The Ising ferromagnet in a field on a three-dimensional net with coordination 3 and 5, from its Lee–Yang zeros

The infinite net has sites A, B, C and D in each cell (r₁,r₂,r₃). The bonds are A–B, A–C, A–C(0,0,−1), A–D, A–D(0,0,−1), B–C(0,1,0), B–D(−1,0,0) and their translates, where a bare letter means cell 0. Relative to all spins up, each bond of unlike spins has weight u = e^(−2βJ) = 3/5, and each down spin z = e^(−2βh) = 1/2. Bound p = lim (ln Z)/N per site.

Bounds, including that on the zeros' angle, are rounded outwards (lower ones down, upper ones up). Gaps come from the printed numbers.

By Lee and Yang all zeros lie at z = e^(iθ), so p is the mean of g(x) = ½ ln(1/4 + (1/2)x) over x = 2 − 2cos θ in [0, 4], and g's derivatives alternate in sign. The cluster expansion p = Σ bₖzᵏ gives cₖ = ⟨cos kθ⟩ = −k bₖ, and then ⟨x⟩ = 2 − 2c₁, ⟨x²⟩ = 6 − 8c₁ + 2c₂, and so on.

A cell has three sites of coordination 3 and one site of coordination 5, seven bonds, no triangles and one four-ring. Expanding the density of down spins on Weitz's tree of self-avoiding walks gives, per cell of four sites:
4b₁ = 3u³ + u⁵, so c₁ = −567/3125
4b₂ = 2u⁴ + (3/2)u⁶ − 5u⁸ − (1/2)u¹⁰, so c₂ ≈ −0.1211
4b₃ = u⁵ + 10u⁷ − 29u⁹ + 12u¹¹ + 7u¹³ + (1/3)u¹⁵, so c₃ ≈ −0.08871
4b₄ = 35u⁸ − 121u¹⁰ + (375/4)u¹² + 46u¹⁴ − (91/2)u¹⁶ − 9u¹⁸ − (1/4)u²⁰, so c₄ ≈ −0.08259
4b₅ = 81u⁹ − 348u¹¹ + 319u¹³ + (1908/5)u¹⁵ − 633u¹⁷ + 84u¹⁹ + 105u²¹ + 11u²³ + (1/5)u²⁵, so c₅ ≈ −0.06273
4b₆ = (317/2)u¹⁰ − (2197/3)u¹² + 277u¹⁴ + 3256u¹⁶ − (11239/2)u¹⁸ + 2058u²⁰ + 1429u²² − (1853/3)u²⁴ − (393/2)u²⁶ − 13u²⁸ − (1/6)u³⁰, so c₆ ≈ −0.02992
The next cₖ are about −0.0153, 0.00106, 0.0143, 0.0187, 0.0196, 0.0212.

For k = 0, 1, …, the moments mₖ = ⟨xᵏ⟩ begin 1, 7384/3125, then about 7.20934, 24.1675, 84.7944, 305.601. The means of (4 − x)xᵏ begin 5116/3125, then about 2.24218, 4.66982, 11.8757, 33.5769. These means, and the rules and series below, use the unrounded cₖ.

A Gauss, Radau or Lobatto rule replaces the spectrum by a few weighted nodes with the same moments up to order K, fixing none, one or both ends of x's range as nodes. The others are the roots of a polynomial that is orthogonal under the weight which vanishes at those ends. The rule integrates a Hermite interpolant of g, whose remainder has one sign, so rules with a node at 0 give lower bounds and the others upper bounds.
K = 1: Lobatto gives 0.4093 g(0) + 0.5907 g(4) ≈ −0.2837 + 0.2395, so p ≥ −0.045.
   Gauss gives g(2.363), so p ≤ 0.180.
K = 2: Radau gives 0.22556 g(0) + 0.774440 g(3.05108) ≈ −0.15635 + 0.22230, so p ≥ 0.065.
   Radau gives 0.62238 g(1.3696) + 0.3776 g(4) ≈ −0.0210 + 0.1531, so p ≤ 0.133.
K = 3: Lobatto gives 0.1401 g(0) + 0.5615 g(2.083) + 0.2984 g(4) ≈ −0.0971 + 0.0718 + 0.1210, so p ≥ 0.095.
   Gauss, from the roots of x² − 4.3863x + 3.1550, gives 0.4340 g(0.9067) + 0.5660 g(3.480) ≈ −0.076 + 0.195, so p ≤ 0.119.
K = 4: Radau, from the roots of x² − 5.0926x + 5.3099, gives 0.09154 g(0) + 0.43130 g(1.4629) + 0.47716 g(3.6297) ≈ −0.06345 − 0.00404 + 0.17298, so p ≥ 0.1054.
   Radau, from the roots of x² − 3.42723x + 1.84144, gives 0.3264 g(0.6672) + 0.44313 g(2.7601) + 0.2305 g(4) ≈ −0.0879 + 0.1083 + 0.0935, so p ≤ 0.1139.

Gaps are relative to the last row's midpoint, p ≈ 0.111, and some odd K are skipped.
K | p ≥ | p ≤ | gap/p
5 | 0.1090 | 0.1123 | 3.0%
6 | 0.1104 | 0.1117 | 1.2%
7 | 0.11096 | 0.11148 | 0.47%
8 | 0.11117 | 0.11139 | 0.20%
10 | 0.111297 | 0.111333 | 0.032%
12 | 0.1113182 | 0.1113246 | 0.0058%
These rules and 12 exact moments took 4 s. Up to K = 1 the lower rules don't beat the trivial p ≥ 0. The cluster expansion begins with about 0.09072 + 0.01514 + 0.003696 + 0.001290 ≈ 0.1108. Over a range of z, K = 8 gives:
z | p ≥ | p ≤
1/10 | 0.018781 | 0.018782
1/4 | 0.049699 | 0.049701
1/2 | 0.11117 | 0.11139
3/4 | 0.1886 | 0.1938
9/10 | 0.236 | 0.258

The magnetization is M = ⟨(3/4)/(1/4 + (1/2)x)⟩. That function's derivatives have the opposite signs, so the K = 12 rules swap sides and give 0.72051 ≤ M ≤ 0.72067. The lowest node of the upper rule for p, x = 0.240, proves that zeros come within 0.495 radians of z = 1.